Bose–Hubbard model on the edge-centred honeycomb lattice at filling 1

Each site of the infinite edge-centred honeycomb lattice (A sites at the corners of hexagons and B sites on their edges) holds any number of bosons, n = b†b. An A site (2/5 of all) has 3 neighbours, and a B site has 2 neighbours.
H = −Σ_⟨ij⟩ K_ij + Σ u_i, with K_ij = b_i†b_j + h.c. and u = 15n(n − 1).
Bound e, the lowest energy per site at mean density ⟨n⟩ = 1.

Bounds and percentage ranges are rounded outwards (lower ends down, upper ends up). Gaps and other percentages come from the printed numbers.

Anderson's bound writes H as a sum of overlapping cluster Hamiltonians h, each at least its lowest level. A chemical potential handles the density: replacing u by v = u − 12n shifts e by −12. Each h conserves N = Σ n, so small N can be diagonalized (levels at or near the minimum are rounded down, to certified floors). For the tail of large N, h is bounded by a sum of one-site floors, since ±K_ij ≤ n_i + n_j.
A bond, from A to B, has h = −K₁₂ + (1/3)v₁ + ½v₂. On |0, 2⟩, |1, 1⟩, |2, 0⟩ it is [3, −√2, 0; −√2, −10, −√2; 0, −√2, 2]. For N = 0…2 the lowest levels are 0, −6.4142, −10.31267. For whole n the floor is 5n² − 10n ≥ 5n − 10 on A and 7.5n² − 14.5n ≥ 5n − 12 on B, so h ≥ 5N − 22, which is at least −7 from N = 3 on. So e ≥ 12 + 1.2 × (−10.31267) ≥ −0.3753.

For the star of bonds around an A site, let h be 0.91u − 13.15n at the centre, plus the mean of 0.225u − 2.985n − 1.59K over its 3 neighbours. For N = 0…7 the lowest levels are 0, −13.2189, −14.3836, −15.4403, −16.3776, −15.4179, −14.243, −12.8336. For whole n the floor is 13.65n² − 28.39n ≥ 2.5n − 17.24 on the centre and 1.125n² − 2.65n ≥ 2.5n − 5.8 on each of 3 tips, so h ≥ 2.5N − 34.64, which is at least −14.64 from N = 8 on.
For the star of bonds around a B site, let h be 0.85u − 12.49n at the centre, plus the mean of 0.06u − (133/150)n − 0.94K over its 2 neighbours. For N = 0…6 the lowest levels are 0, −12.5266, −13.0684, −13.51994, −13.2076, −12.7281, −11.5562. For whole n the floor is 12.75n² − 26.18n ≥ n − 14.43 on the centre and 0.45n² − (409/300)n ≥ n − 3.04 on each of 2 tips, so h ≥ N − 20.51, which is at least −13.51 from N = 7 on.
The stars add up to H with u replaced by u − 14.48n, so e ≥ 14.48 + 0.4 × (−16.3776) + 0.6 × (−13.51994) ≥ −0.1831.

Trial states bound e from above. The best Gutzwiller product of one-site states that was found has n = 1. On-site energy 0 and hopping 0 give e ≤ 0.0000. Products of clusters of 2 and 1 sites, holding 1/3 of the bonds, give −0.0530. Those of 4 and 2 sites, holding 7/12 of the bonds, give −0.0931. A pair gas starts from n = 1 everywhere, with energy 0. Exciting a bond to (|2, 0⟩ + |0, 2⟩)/√2 costs Δ = 30, with matrix element τ = 2. Let ψ be the square root of a distribution that excites disjoint bonds with weight y² each, y = 0.066. As ψ ≥ 0 and no off-diagonal element of H is positive, other hops can be dropped, and a bond that is excited with probability w adds at most w(Δ − 2τ/y). The monomer–dimer recursion gives w ≥ 0.004281. With 1.2 bonds per site that adds at most −0.1572, so e ≤ −0.1572.

In the table, a cluster's bonds first have equal weights within a class, each with its share of its ends. Then each u, n and bond gets its own weight. The chemical potential is optimized for every entry. Sectors up to the listed N (lower for a row's smaller clusters) are certified one by one, on symmetric states, which hold the lowest level by Perron–Frobenius. A double star is a bond and every bond that touches it. A ball of radius 2 has the sites within two steps of one, and their bonds. An asterisk means that the tail's floor is reached, so a higher N could do better. Gaps from the reweighted bounds to −0.1572 are relative to T = 0.311, the size of the retained hopping energy in the pair gas.
clusters | sites | N ≤ | states in the largest sector | e ≥ (equal) | e ≥ (reweighted) | gap | seconds
bonds | 2 | 24 | 25 | −0.3752 | −0.3752 | 70% | 0.1
stars | 4, 3 | 8 | 41 | −0.2252 | −0.1830 | 8.3% | 0.2
double stars | 5 | 14 | 1716 | −0.2069 | −0.1669 | 3.1% | 2
balls of radius 2 | 7, 7 | 19 | 30846 | −0.1979 | −0.1621* | 1.6% | 57

For the balls of radius 2, leaving the weights of n, of u or of the bonds unoptimized gives −0.1800, −0.1924 or −0.1703. With all weights free, also making equivalent sites agree on every P(n) up to n = 4 gives −0.1610. Thus −0.1610 ≤ e ≤ −0.1572, and the Gutzwiller bound is too high by 50% to 52% of T.

With the hopping scaled by s, using reweighted double stars (the Gutzwiller bound stays at 0):
s | e ≥
1/4 | −0.0102
1/2 | −0.0408
3/4 | −0.0928
5/4 | −0.2642 (limited by the tail)
3/2 | −0.3860 (limited by the tail)
2 | −0.7076
As e is concave in s, the true hopping energy at s = 1 is at least (−0.2642 + 0.1572)/0.25 = −0.428 and at most (−0.1572 + 0.0928)/0.25 = −0.2576.